Two qubits with XX coupling, and one mode with transverse coupling

With Pauli matrices X, Y, Z and an untruncated oscillator a, in units of a's quantum,
H = 0.25(Z₁ + Z₂) − 0.25X₁X₂ + a†a + 0.6(X₁ + X₂)(a + a†).
Bound the ground energy E from below, by sums of squares and by constraints on the ground state's moments.

Bounds are rounded outwards (lower ones down, upper ones up). Gaps and percentages come from the printed numbers, unless stated otherwise.

H is real and commutes with Z₁Z₂(−1)^(a†a) and the relabelling (2 → 1, 1 → 2). A Ritz state with up to 16 quanta gives E ≤ −1.738252, which is S ≈ 1.18 below the uncoupled level at −0.559. Dropping the square A†A with A = 0.6(X₁ + X₂) + a leaves −0.72 + 0.25(Z₁ + Z₂) − 0.97X₁X₂, so E ≥ −1.8113, a gap of 0.062 S.

Any other squares A†A may be dropped too, if what remains acts on the qubits alone. Letting A combine a, a† and qubit operators of the same symmetry gives −1.7564, closing 75% of that gap. Further terms in A, the best pair first, with the runners-up in brackets:
X₁X₂a and X₁X₂a†: −1.7405, 97% closed (in their place, the pair with Z₁Z₂a would reach about −1.7486 and that with Y₁Y₂a −1.7488).

Allowing every A that is linear in the oscillator is the same as minimizing ⟨H⟩ over moments of degree 2 with all ⟨A†A⟩ ≥ 0, and gives −1.7398. An eigenstate also has ⟨[H, O]⟩ = 0, which that optimum violates. Of the most violated cases, these four gain most, with shares from unrounded bounds:
[H, X₁Z₂a] = −0.6Z₂ − 0.6iX₁Y₂ + 0.5iY₂a − X₁Z₂a + 0.5iY₁Z₂a − 1.2i(X₁Y₂a² + X₁Y₂a†a) has the mean −0.084. Imposed alone, it closes 28% of what is left.
[H, iY₁a] = −0.6Z₁ − 0.6iY₁X₂ + 0.5X₁a − iY₁a + 0.5Z₁X₂a − 1.2(Z₁a² + Z₁a†a) has the mean 0.084. Imposed alone, it closes 12% of what is left.
[H, X₁X₂a²] = −1.2(X₁a + X₂a) − 2X₁X₂a² + 0.5i(X₁Y₂a² + Y₁X₂a²) has the mean 0.047. Imposed alone, it closes 4.1% of what is left.
[H, X₁a] = −0.6 − 0.6X₁X₂ − X₁a + 0.5iY₁a has the mean −0.0016. Imposed alone, it closes under 1% of what is left.
A ground state has ⟨O†[H, O]⟩ ≥ 0 as well, since O cannot lower its energy. One case limits the fourth moment:
O = a²: ⟨1.2(X₁a†²a + X₂a†²a) + 2a†²a²⟩ ≤ 0.

In the table O runs over the products whose commutator fits the degree, and ⟨Oᵢ†[H, Oⱼ]⟩ is a positive matrix.
constraints | moments | lower bound | gap/S | time
degree 2: squares | 19 | −1.7398 | 0.0013 | 10 ms
and [H, O] | 19 | −1.73883 | 4.9e-4 | 10 ms
and O†[H, O] | 19 | −1.73836 | 9.2e-5 | 50 ms
degree 4: squares alone | 44 | −1.7398 | 0.0013 | 40 ms
and O†[H, O] for O = a² | 44 | −1.73904 | 6.7e-4 | 30 ms
and [H, O] | 44 | −1.73847 | 1.8e-4 | 40 ms
and O†[H, O] | 44 | −1.738273* | 1.8e-5 | 0.1 s
*Proved, but the solver was too inaccurate to tell whether these constraints give more.
Squares of degree 4 alone gain nothing, as their quartic terms cannot cancel. The solver's residuals are bounded with the ground state's ‖aᵏψ‖ ≤ 1.2ᵏ, which follows from taking those powers for O. Maximizing ⟨H⟩ under the last row's constraints gives E ≤ −1.73742 with no trial state.

With ⟨H⟩ held below the Ritz bound, the sixth row encloses these moments of the equal mixture of ground states:
moment | first row's optimum (uncertified) | proved
⟨Z₁⟩ | −0.199 | [−0.199, −0.193]
⟨X₁X₂⟩ | 0.964 | [0.958, 0.960]
⟨X₁a⟩ | −1.154 | [−1.151, −1.147]
⟨a²⟩ | 1.385 | [1.377, 1.381]
⟨a†a⟩ | 1.370 | [1.355, 1.361]